Quenched free energy of a disordered gas of trimers on a chain

Rods cover three consecutive sites of an infinite chain without overlapping. A step adds a site, with weight u if a rod starts there or v if it is empty. Steps are independently of type A with u = 1 or B with u = 6, equally likely, and v = 2 throughout. Bound γ = lim ⟨ln Z⟩/N = −βf per step.

Bounds are rounded outwards (lower ones down, upper ones up), and the gaps between them come from the printed numbers.

The state is how many further sites are already covered, 0, 1 or 2. From the old state (row) to the new (column), the transfer matrices are A = [2 0 1; 1 0 0; 0 1 0] and B = [2 0 6; 1 0 0; 0 1 0].

By Jensen, averaging Z itself bounds γ from above: (1/2)A + (1/2)B = [4 0 7; 2 0 0; 0 2 0]/2 has the characteristic polynomial 2λ³ − 4λ² − 7 and top eigenvalue 2.5418, so γ ≤ 0.9329. Multiplying each type's matrix by some c > 0 only adds ⟨ln c⟩ to γ, but can improve this annealed bound (Morita). Annealing shifts the types' frequencies to 0.447 and 0.553, and c = (5, 4) counters that. It gives [18 0 29; 9 0 0; 0 9 0]/2, with eigenvalue 11.2997, and subtracting (1/2) ln 5 + (1/2) ln 4 leaves γ ≤ 0.9270. Such weights on runs of 2, 3 and 4 steps give 0.926829, 0.926749 and 0.9267372. From below, ln Z is convex in the entries' logarithms, so each entry may be replaced by its geometric mean: [2 0 2.4495; 1 0 0; 0 1 0] has eigenvalue 2.4187, and γ ≥ 0.8832.

End the product of matrices with the column e = (4, 2, 1), which doesn't change γ. A step M after the k steps W multiplies Z by a weighted mean of the ratios of WMe's components to We's, whatever came earlier. So the mean logarithms of the least and greatest ratio bound γ.
k = 0: Ae = (9, 4, 2): 2 to 9/4; Be = (14, 4, 2): 2 to 7/2. So ln 2 ≤ γ ≤ (1/2) ln(9/4) + (1/2) ln(7/2), or 0.693 ≤ γ ≤ 1.032.
k = 1: AAe = (20, 9, 4): 2 to 9/4; ABe = (30, 14, 4): 2 to 7/2; BAe = (30, 9, 4): 2 to 9/4; BBe = (40, 14, 4): 2 to 7/2. So ln 2 ≤ γ ≤ (1/2) ln(9/4) + (1/2) ln(7/2), or 0.693 ≤ γ ≤ 1.032.
k = 2: AAAe = (44, 20, 9): 11/5 to 9/4; AABe = (64, 30, 14): 16/5 to 7/2; ABAe = (64, 30, 9): 32/15 to 9/4; ABBe = (84, 40, 14): 14/5 to 7/2; BAAe = (64, 20, 9): 32/15 to 9/4; BABe = (84, 30, 14): 14/5 to 7/2; BBAe = (84, 30, 9): 21/10 to 9/4; BBBe = (104, 40, 14): 13/5 to 7/2. So 0.902 ≤ γ ≤ 1.032.
k = 3: AAAAe = (97, 44, 20): 11/5 to 20/9; AAABe = (142, 64, 30): 16/5 to 10/3; AABAe = (137, 64, 30): 32/15 to 15/7; AABBe = (182, 84, 40): 14/5 to 20/7; ABAAe = (137, 64, 20): 32/15 to 20/9; ABABe = (182, 84, 30): 14/5 to 10/3; ABBAe = (177, 84, 30): 21/10 to 15/7; ABBBe = (222, 104, 40): 13/5 to 20/7; BAAAe = (142, 44, 20): 11/5 to 20/9; BAABe = (212, 64, 30): 16/5 to 10/3; BABAe = (182, 64, 30): 32/15 to 13/6; BABBe = (252, 84, 40): 14/5 to 3; BBAAe = (182, 64, 20): 32/15 to 20/9; BBABe = (252, 84, 30): 14/5 to 10/3; BBBAe = (222, 84, 30): 21/10 to 15/7; BBBBe = (292, 104, 40): 13/5 to 20/7. So 0.902 ≤ γ ≤ 0.958.

Gaps are relative to the plain annealed bound's excess over the last row's midpoint, 0.0062.
k | sequences | γ ≥ | γ ≤ | gap | time
3 | 16 | 0.902 | 0.958 | 903% | <0.01 s
4 | 32 | 0.902 | 0.933 | 500% | <0.01 s
5 | 64 | 0.9227 | 0.9322 | 153% | <0.01 s
6 | 128 | 0.9253 | 0.9315 | 100% | <0.01 s
7 | 256 | 0.9253 | 0.9274 | 34% | <0.01 s
8 | 512 | 0.9259 | 0.9271 | 19% | <0.01 s
10 | 2,048 | 0.92664 | 0.92686 | 3.5% | 0.02 s
12 | 8,192 | 0.926715 | 0.926756 | 0.66% | 0.06 s
14 | 32,768 | 0.9267286 | 0.9267369 | 0.13% | 0.2 s
16 | 131,072 | 0.9267334 | 0.9267352 | 0.029% | 0.8 s
18 | 524,288 | 0.92673369 | 0.92673407 | 0.0061% | 3 s

The periodic chain AB = [4 1 12; 2 0 6; 1 0 0] grows at 0.9244 per step, below γ. Long pure stretches, with eigenvalues 2.2056 and 2.7777, give 0.9063, below γ.